The best shape of cluster for the Hubbard model on the rectangular lattice at n = 1

Spin-½ electrons move on an infinite two-dimensional lattice. The bond vectors, in the lattice basis, are of two types:
  α (chains): (1,0), with t = 1
  β (between chains): (0,1), with t = 0.5
Each site has four bonds.

  H = −Σ_bonds t T_ij + Σ_sites (U/2) q_i²,

with T_ij = Σ_σ (c†_iσ c_jσ + h.c.) and q_i = n_i − 1. Here U = 6. There is n = 1 electron per site, and e is the ground-state energy per site.

Which of these clusters of four sites gives the highest lower bound on e? Sites are named by position, so 10 is the site at (1,0).
  (a) 00 01 02 10
  (b) 01 02 10 11
  (c) 00 01 02 11
  (d) 00 01 10 20
  (e) 01 10 11 20
  (f) 01 10 11 21
  (g) 00 01 10 11

Bounds are rounded outwards (lower ones down, upper ones up), and a tiny safety margin can shift even round values. Gaps come from the printed numbers.

Averaging a ground state over the lattice's symmetries keeps its energy and gives equivalent terms equal means. So if a cluster operator h has the same total coefficient, for each type of term, as one cell of H, then e = ⟨h⟩, which is at least the lowest level λ of h over all sectors of particle number and Sᶻ. Particle–hole symmetry makes a chemical potential unnecessary. A cluster's means refer to the lowest state of h, or to a mixture if there are several. A cell has one α bond and one β bond, so with the sites numbered as listed, equal weights are:
cluster | bonds | shape | weight of a bond (α, β) | of a site
(a) | α 14, β 12 23 | path | 1, 1/2 | 1/4
(b) | α 14, β 12 34 | path | 1, 1/2 | 1/4
(c) | α 24, β 12 23 | star | 1, 1/2 | 1/4
(d) | α 13 34, β 12 | path | 1/2, 1 | 1/4
(e) | α 13 24, β 23 | path | 1/2, 1 | 1/4
(f) | α 13 34, β 23 | star | 1/2, 1 | 1/4
(g) | α 13 24, β 12 34 | 4-ring | 1/2, 1/2 | 1/4

Upper bounds come from trial states. Uncorrelated sites, filled at random so as to minimize just the on-site terms, have energy 0. A Hartree–Fock state in a doubled cell (local spins up to 0.44, hardly any net spin) gives e ≤ −0.3915. Separate strips holding 5/6 of the bonds, in matrix-product states of bond dimension 120, give e ≤ −0.4447. A gap is the distance from a lower bound to −0.4447, relative to the energy 0.4447 gained over the uncorrelated sites.

N lists the particle numbers in one optimal mixture, with uncertified probabilities.
cluster | equal weights | optimized weights | gap | N | seconds
(a) | −1.5707 | −1.1647 | 162% | 2 (0.014), 3 (0.091), 4 (0.789), 5 (0.092), 6 (0.014) | 0.1
(b) | −1.4592 | −1.1464 | 158% | 4 | <0.1
(c) | −1.4534 | −1.0802 | 143% | 3 (0.133), 4 (0.733), 5 (0.134) | <0.1
(d) | −1.1738 | −1.0203 | 129% | 4 | 0.1
(e) | −1.1738 | −1.1464 | 158% | 4 | <0.1
(f) | −0.9691 | −0.7808 | 76% | 4 | <0.1
(g) | −1.0227 | −1.0227 | 130% | 4 | <0.1

Cluster (f) is best either way. More bonds do not settle it: (g) has 4, against 3 in (f). Reweighting helps (a) most, by 0.4060.

The weights of (a) round to
  h = −T_14 − 0.5 T_12 + 2.22 q_1² − 0.02 q_2² + 0.8 q_4².
With 0, 1, 2, … electrons the lowest levels are about 3.00, 0.19, −1.161, −1.165, −1.165, −1.165, −1.161, 0.19, 3.00. The proved minimum gives e ≥ −1.1653. A separate certificate, not shown, has less rounded coefficients, and its own minimum over all particle numbers gives −1.1647.

The weights of (d) round to
  h = −0.75 T_13 − 0.25 T_34 − 0.5 T_12 + 1.57 q_1² + 0.34 q_2² + 1.16 q_3² − 0.07 q_4².
The levels are about 3.00, 0.76, −0.64, −0.977, −1.020, −0.977, −0.64, 0.76, 3.00. The proved minimum gives e ≥ −1.0203.

For (f), h is the sum over rows of the coefficient times the average of the operators.
operators | equal share | mean at equal shares (uncertified) | optimized coefficient, rounded
q_i², total 3:
  q_1², q_4² | 1/2 | 0.13 | 0.22
  q_2² | 1/4 | 0.13 | 0.11
  q_3² | 1/4 | 0.30 | 2.67
The terms that leave no choice add −(T_13 + T_34)/2 − 0.5 T_23.
The levels are about 3.00, 0.06, −0.63, −0.71, −0.781, −0.71, −0.63, 0.06, 3.00. The proved minimum gives e ≥ −0.7808. Equal weights let ⟨q_3²⟩ exceed ⟨q_2²⟩ by 0.17, and the optimum brings both to about 0.19.

The gap 0.3361 of (f) splits among the terms of H by the difference of their uncertified means:
term | coefficient per site | mean in the bound | in the best trial state | part of the gap
T_ij on α bonds | −1 | 0.8993 | 0.7334 | 0.166
T_ij on β bonds | −0.5 | 0.8992 | 0.1429 | 0.378
q_i² | 3 | 0.1894 | 0.1200 | −0.208

Two shapes can share H, each adding its own λ. Pairing (f) with (g) gives −0.7800, and pairing it with (a), (b), (c), (d) or (e) gains nothing at this precision.

Result: −0.7800 ≤ e ≤ −0.4447, a gap of 75%. The lower bound comes from pairing (f) with (g), by a separate certificate that is not shown. The best mean-field energy found, −0.3915, is too high by 0.0532 to 0.3885.

With U set to zero, the optimized bounds become (a) −2.2361, (b) −2.2361, (c) −2.1214, (d) −2.1214, (e) −2.2361, (f) −1.7321 and (g) −2.0001, so the lead is unchanged.